Lower bounds from smaller clusters, for t π⁺ p̄ μ⁻

Four point charges move in continuous three-dimensional space, with H = Σ pᵢ²/2mᵢ + Σᵢ<ⱼ qᵢqⱼ/rᵢⱼ and ħ = 1. Particles 1 to 4 are t, p̄, π⁺, μ⁻, with charges +1, −1, +1, −1 and masses 26.58, 8.88, 1.321, 1 in muon masses, so that energies are in muonic hartree. Only Coulomb forces act, and nothing decays. E is the bottom of the spectrum, at zero total momentum. Labels such as 12 name groups of particles. Bound E by splitting H.

Bounds are rounded outwards (lower ones down, upper ones up), with each ν in the sums over pairs rounded down. Gaps, and percentages of them, come from the printed numbers.

If H is split into pieces, E is at least the sum of their ground energies. An attraction −g/r with kinetic energy νk²/2, where the momentum k is conjugate to the separation, has the ground energy −g²/(2ν). An isolated pair has ν = 1/mᵢ + 1/mⱼ:
attracting pairs | g | ν | energy alone
12 | 1 | 1/26.58 + 1/8.88 | −3.328
14 | 1 | 1/26.58 + 1 | −0.4819
23 | 1 | 1/8.88 + 1/1.321 | −0.5750
34 | 1 | 1/1.321 + 1 | −0.2846

Drop the repulsions (13, 24) and divide each particle's kinetic energy equally among its attractions. Rounded down, the pairs get ν₁₂ = 0.07511; ν₁₄ = 0.5188; ν₂₃ = 0.4348; ν₃₄ = 0.8785, so E ≥ −½[1/0.07511 + 1/0.5188 + 1/0.4348 + 1/0.8785] ≥ −9.340. Better, particle 1 gives all to 12; 2 gives all to 12; 3 gives 0.77 to 23 and 0.23 to 34; 4 gives 0.59 to 14 and 0.41 to 34. Then ν₁₂ = 0.1502; ν₁₄ = 0.59; ν₂₃ = 0.5828; ν₃₄ = 0.5841, and E ≥ −½[1/0.1502 + 1/0.59 + 1/0.5828 + 1/0.5841] ≥ −5.891.

At zero total momentum p₁ can be eliminated, and any combination Σcₙpₙ with cⱼ − cᵢ = 1 (and c₁ = 0) is conjugate to the separation of i and j. A semidefinite program picks
k₁₂ = p₂ + 0.375p₃ + 0.243p₄, ν₁₂ = 0.1492
k₁₄ = 0.01p₂ + 0.163p₃ + p₄, ν₁₄ = 0.718
k₂₃ = −0.034p₂ + 0.966p₃ + 0.192p₄, ν₂₃ = 0.639
k₃₄ = −0.004p₂ − 0.425p₃ + 0.575p₄, ν₃₄ = 0.866
To three decimals, Σνk² is 0.15p₂² + 0.793p₃² + 1.037p₄² + 0.075p₂·p₃ + 0.075p₂·p₄ + 0.075p₃·p₄, and twice the kinetic energy is 0.15p₂² + 0.795p₃² + 1.038p₄² + 0.075p₂·p₃ + 0.075p₂·p₄ + 0.075p₃·p₄. Unrounded, the latter minus the former is positive semidefinite. So E ≥ −½[1/0.1492 + 1/0.718 + 1/0.639 + 1/0.866] ≥ −5.408.

A triple can also keep part of a repulsion. Each takes a positive part of the kinetic form, which fixes its three ν (rounded here, with their shares of the isolated values; the rest of each is spent in triples that lack that pair). Its energy is at least inf (hφ)/φ for its Hamiltonian h and any φ > 0 (Barta). Here log φ is a polynomial of 255 terms in compactified distances, and Bernstein expansions verify the infimum. With optimized shares:
124: potential −0.49/r₁₂ − 0.89/r₁₄ + 0.87/r₂₄, with ν₁₂ = 0.07362 (49%), ν₁₄ = 0.27206 (26%), ν₂₄ = 0.19440 (17%). Its pair 12 alone would have −1.631, and the triple is above −1.6367.
123: potential −0.51/r₁₂ − 0.89/r₂₃ + 0.89/r₁₃, with ν₁₂ = 0.07662 (51%), ν₂₃ = 0.27016 (31%), ν₁₃ = 0.11752 (15%). Its pair 12 alone would have −1.697, and the triple is above −1.7005.
234: potential −0.11/r₂₃ − 0.48/r₃₄ + 0.13/r₂₄, with ν₂₃ = 0.2673 (31%), ν₃₄ = 0.8433 (48%), ν₂₄ = 0.2197 (20%). Its pair 34 alone would have −0.1366, and the triple is above −0.1368.
134: potential −0.11/r₁₄ − 0.52/r₃₄ + 0.11/r₁₃, with ν₁₄ = 0.4283 (41%), ν₃₄ = 0.9137 (52%), ν₁₃ = 0.1377 (17%). Its pair 34 alone would have −0.1480, and the triple is above −0.1483.
So E ≥ −1.6367 − 1.7005 − 0.1368 − 0.1483 ≥ −3.623.

Alternatively, keep all six forces. At each distance R of its nuclei, a hydrogen molecule's electrons lie above the clamped curve W(R), which includes 1/R and is bounded below separately. Let −ε(s) be the resulting lower bound on the nuclear motion sk²/2 + W, so that ε(0) = 1.1746. Let 2 and 4 play the molecule's electrons, with an inverse mass of at least a = 0.1126, and keep only the relative motion of 1 and 3, whose inverse masses, rounded down, add up to ν = 0.79462. Scaling gives s = ν/a ≥ 7, and E ≥ −ε/a = −1.0118/0.1126 ≥ −8.986. Better, give a share θ of the whole potential to this molecule, with a = 0.1126, and the rest to a second, of opposite charges, in which 1 and 3 play the electrons, with inverse mass b = 0.03762. What is left lets the nuclei vibrate with s = (0.79462 − 2b)/a ≥ 6.3 and (1.1126 − 2a)/b ≥ 23. So E ≥ −1.0118θ²/a − 1.0118(1 − θ)²/b, whose maximum, near θ = 0.750, is at least −6.736. The value ε = 1.0118 isn't set by the well, but is all that is proved about W beyond R = 170.

From above, the separately calculated fragments 12 + 34 give E ≤ −3.612, which 200 correlated Gaussians don't improve. Relative to that energy:
pieces | E ≥ | gap | seconds
pairs, equal shares | −9.340 | 159% | –
pairs, tuned shares | −5.891 | 63% | –
pairs, mixed momenta | −5.408 | 50% | 0.03
triples | −3.623 | 0.30% | 84
one hydrogen molecule | −8.986 | 149% | –
two hydrogen molecules | −6.736 | 86% | –
Thus −3.623 ≤ E ≤ −3.612, from the row for triples. Triples close 99% of the gap that pairs leave.

The rest is uncertified. The triples' own trial energies add up to −3.613, so up to about 91% of their gap comes from bounding them, and the rest from the splitting. With the repulsions dropped, the best triples would give about −5.33. The last column is the loss, relative to |E|, of the best splitting without that triple and its copies.
triple | loss without it
124 | 10%
123 | 13%
234 | under 0.5%
134 | under 0.5%